Casimir inequalities for the spin-(½, ½, 2, ½, ½) Heisenberg chain of bow ties

Each cell n ∈ ℤ has spins aₙ, bₙ, cₙ, dₙ and fₙ of lengths ½, ½, 2, ½ and ½ (ħ = 1), and

H = Σₙ [2 (aₙ·cₙ + bₙ·cₙ + cₙ·dₙ + cₙ·fₙ) + aₙ·bₙ + dₙ·fₙ + 3 (dₙ·aₙ₊₁ + fₙ·bₙ₊₁)].

Bound the ground-state energy per cell, e, in exact rationals by adding angular momenta.

Bounds and percentage ranges are rounded outwards (lower ends down, upper ends up). The gap and percentages come from the printed bounds.

Averaged over n, let x = ⟨aₙ·cₙ + bₙ·cₙ + cₙ·dₙ + cₙ·fₙ⟩/4, y = ⟨aₙ·bₙ + dₙ·fₙ⟩/2 and z = ⟨dₙ·aₙ₊₁ + fₙ·bₙ₊₁⟩/2, so that e = 8x + 2y + 6z. A block here is two groups of spins, with one coupling inside each and one between them. The pairs in a group of total length A add up to [A(A + 1) − Σs(s + 1)]/2, and groups of lengths A ≥ B have a scalar product in [−B(A + 1), AB]. A block's lowest level, averaged over its images under the lattice's symmetries, is a linear inequality on the means, and a linear program combines these.

Single bonds give x ≥ −3/2, y ≥ −3/4 and z ≥ −3/4, so e ≥ −12 − 3/2 − 9/2 = −18.

Blocks of three spins:
- With a₁ + b₁ of length 0 or 1, c₁·(a₁ + b₁) + 3 a₁·b₁ is at least 0 − 9/4 = −9/4 or −3 + 3/4 = −9/4, so 2x + 3y ≥ −9/4 (the last optimum had −21/4).
- d₁·(c₁ + a₂) ≥ −½×(5/2 + 1), so x + z ≥ −7/4 (was −9/4).
Then e = (2/3)x + (2/3)(2x + 3y) + 6(x + z) ≥ −1 − 3/2 − 21/2 = −13. An optimal point is x = −3/2, y = 1/4, z = −1/4. Such blocks of four, five or six gain nothing in x, y and z alone.

All two-group blocks of up to six among seven consecutive spins (ordered a₁, b₁, c₁, d₁, f₁, a₂, …), with 12 unknowns, stay at −13.

From above, take products of blocks in which two groups at full length are coupled to their least total spin. The projection theorem gives the moments, and a bond between blocks has their product. Periods of 1 and 2 cells were searched.
- Single spins, repeated every two cells: point a₁, b₁, d₁, f₁, c₂ up and c₁, a₂, b₂, d₂, f₂ down. Then x = −1, y = 1/4 and z = −1/4, so e ≤ −9.
- Pairs, repeated every two cells: couple c₁ with f₁ to total spin 3/2, pointing down, so that ⟨c₁·f₁⟩ = −3/2, ⟨cᶻ₁⟩ = −9/5 and ⟨fᶻ₁⟩ = 3/10; likewise c₂ with b₂, pointing up; point a₁, b₁, d₁ up and a₂, d₂, f₂ down. Then x = (−6×9/10 − 2×3/2)/8 = −21/20, y = (2×1/4 + 2×3/20)/4 = 1/5 and z = (−3×1/4 − 9/100)/4 = −21/100, so e ≤ −463/50 = −9.26.
- Up to five spins, repeated every cell: couple a₁ + b₁ + d₁ + f₁ (spin 2) with c₁ to a singlet, so that, for example, ⟨a₁·c₁⟩ = −3/2. Then x = −3/2, y = 1/4 and z = 0, so e ≤ −23/2 = −11.5.

Numerically, locally translation-invariant density matrices on 9 spins certify e ≥ −12.493 (0.4 s for the best cluster tried), and a matrix-product state of bond dimension 32 certifies e ≤ −12.278 (1 s). The gap between the rational bounds −13 and −23/2 is 1.50, about 12% of |e| ≈ 12.278. By the numerical bounds, the rational lower bound's own error is 33 to 49% of that gap.

The matrix-product state has x = −1.3909, y = 0.2328 and z = −0.2694 (uncertified). Its excess over −13, which includes its own error, is the sum of each inequality's slack times its multiplier:

inequality | slack | multiplier | product
x ≥ −3/2 | 0.1091 | 2/3 | 0.0727
2x + 3y ≥ −9/4 | 0.1666 | 2/3 | 0.1111
x + z ≥ −7/4 | 0.0897 | 6 | 0.5382

These products, from the rounded means, add up to 0.7220.

With coupling J on the z bonds, e = 8x + 2y + 2Jz. The inequalities above give:

J | optimal x, y, z | e ≥
0 to 10/3 | −3/2, 1/4, −1/4 | −23/2 − (1/2)J
10/3 to 8 | −1, −1/12, −3/4 | −49/6 − (3/2)J